The 0–0 Franck–Condon factor for ³⁵Cl₂ → ³⁵Cl₂⁺

In the photoionization of ³⁵Cl₂, each electronic state has a vibrational Hamiltonian H = −B d²/dρ² + V on ρ = r/rₑ > 0, where r is the bond length and z = 1 − 1/ρ. In cm⁻¹, for the reduced mass 17.484 u, without rotation or electron spin:

³⁵Cl₂ (¹Σ⁺): rₑ = 2.009 Å, B = 0.2389, V = 313300z² − 399000z³ − 482000z⁴ − 1252000z⁵ + 16000000z⁶, fitted to CCSD(T)/def2-TZVPP energies from 1.80 to 2.34 Å.
³⁵Cl₂⁺ (²Π): rₑ = 1.907 Å, B = 0.2651, V = 381600z² − 507000z³ − 392000z⁴ − 1002000z⁵ + 19000000z⁶, fitted to CCSD(T)/def2-TZVPP energies from 1.71 to 2.21 Å.

Outside those ranges each V is only made to keep a single well. These rounded numbers define the problem. Use energy bounds to enclose q, the squared overlap in r of the two exact ground states. All claims are about this model, not about experiment.

Bounds, including any figure marked "at least", are rounded outwards (lower ones down, upper ones up), with Eckart's ε − L and α rounded up, and β − L down. Percentages, ratios and ⟨V⟩ (as ε less the kinetic energy) come from the printed numbers, but ε − L for several functions does not.

If a trial state has energy ε, and L ≤ E₀ and ε < β ≤ E₁, then Eckart's inequality limits its angle α from the ground state: sin²α ≤ (ε − L)/(β − L), in radians. A better L is Temple's, ε − σ²/(β − ε), where σ² is the energy variance. Kratzer's potential D(z − η)² supplies a first L, and β, through its levels D(1 − η)²(1 − g/n²), with g = D/B and n = v + ½ + √(g + ¼).

For ³⁵Cl₂, V ≥ 225460z² (g = 943740) gives L = 231.9, and V ≥ 227000(z − 0.0009)² − 1 gives β = 694.8. The state ρ^1141.96 exp(−1140ρ) has kinetic energy 0.2389·1140²/2282.92 = 135.999 and ⟨V⟩ ≈ 136.835, so ε ≤ 272.834. Then sin²α ≤ 41.0/462.9, and α ≤ 0.303. Its energy variance is 82.44, so Temple's bound is L = 272.638, which gives sin²α ≤ 0.196/422.1 and α ≤ 0.0216. On a grid, uncertified, α = 0.0056.

For ³⁵Cl₂⁺, V ≥ 285700(z − 0.00031)² − 0.11 (g = 1077700) gives L = 274.7, and V ≥ 287000(z − 0.0009)² − 1 gives β = 823.2. The state ρ^1198 exp(−1196ρ) has kinetic energy 0.2651·1196²/2395 = 158.331 and ⟨V⟩ ≈ 158.971, so ε ≤ 317.302. Then sin²α ≤ 42.7/548.5, and α ≤ 0.283. Its energy variance is 113.9, so Temple's bound is L = 317.076, which gives sin²α ≤ 0.226/506.1 and α ≤ 0.0212. On a grid, uncertified, α = 0.0057.

In r the trial states decay as exp(−567.44649r) and exp(−627.16308r), and peak at 2.0125 and 1.9102 Å. With I(n, k) = Γ(n)/kⁿ their overlap is

I(2340.96, 1194.60957)/√(I(2284.92, 1134.89298)·I(2397, 1254.32616)) ≈ 0.45122 ≈ cos 1.10266.

Angles between states obey the triangle inequality, so with Temple's bounds the exact states are 1.10266 ± 0.0428 apart, and 0.170 ≤ q ≤ 0.240. The table's later rows mix in neighbouring powers of ρ, equally on both sides, and θ is the angle between the two trial states.

functions | L from | ε − L of ³⁵Cl₂ | α of ³⁵Cl₂ | ε − L of ³⁵Cl₂⁺ | α of ³⁵Cl₂⁺ | θ | q | width/0.204173 | time
1 | Kratzer | 41.0 | 0.303 | 42.7 | 0.283 | 1.1027 | [0.00, 0.76] | 372% | –
1 | Temple | 0.196 | 0.0216 | 0.226 | 0.0212 | 1.10266 | [0.170, 0.240] | 34% | 5 ms
3 | Temple | 0.195 | 0.0215 | 0.226 | 0.0212 | 1.10280 | [0.170, 0.239] | 34% | 7 ms
5 | Temple | 9.43×10⁻⁵ | 0.000473 | 0.000110 | 0.000467 | 1.1019846 | [0.2033, 0.2050] | 0.83% | 10 ms
7 | Temple | 3.63×10⁻⁶ | 9.28×10⁻⁵ | 2.64×10⁻⁶ | 7.23×10⁻⁵ | 1.1019721 | [0.20402, 0.20430] | 0.14% | 20 ms
9 | Temple | 3.67×10⁻⁸ | 9.33×10⁻⁶ | 4.32×10⁻⁸ | 9.25×10⁻⁶ | 1.10197146 | [0.204142, 0.204173] | 0.015% | 30 ms

Three functions gain almost nothing over one. From 1 to 9 functions the sum of Temple's two gaps shrinks 5300000-fold, but that of the angles, which go as their square roots, only 2300-fold. In the last row ³⁵Cl₂ contributes 50% of the total. Harmonic states exp(−a(r − rₑ)²/2), with a₁ = 283.735 and a₂ = 329.912 Å⁻² and centres 0.102 Å apart, would give q = [2√(a₁a₂)/(a₁ + a₂)]·exp(−0.102²a₁a₂/(a₁ + a₂)) ≈ 0.203947, too low by at least 0.00019. In the Franck–Condon approximation, at least 79.5% of the transitions leave ³⁵Cl₂⁺ vibrationally excited. The nine functions put the zero-point energies in [272.78335, 272.78336] and [317.24195, 317.24196], so it changes by an amount in [44.45859, 44.45861] cm⁻¹.

Gaps and ratios use the printed bounds unless stated. Intermediate decimals and uncertified values are each rounded from full precision.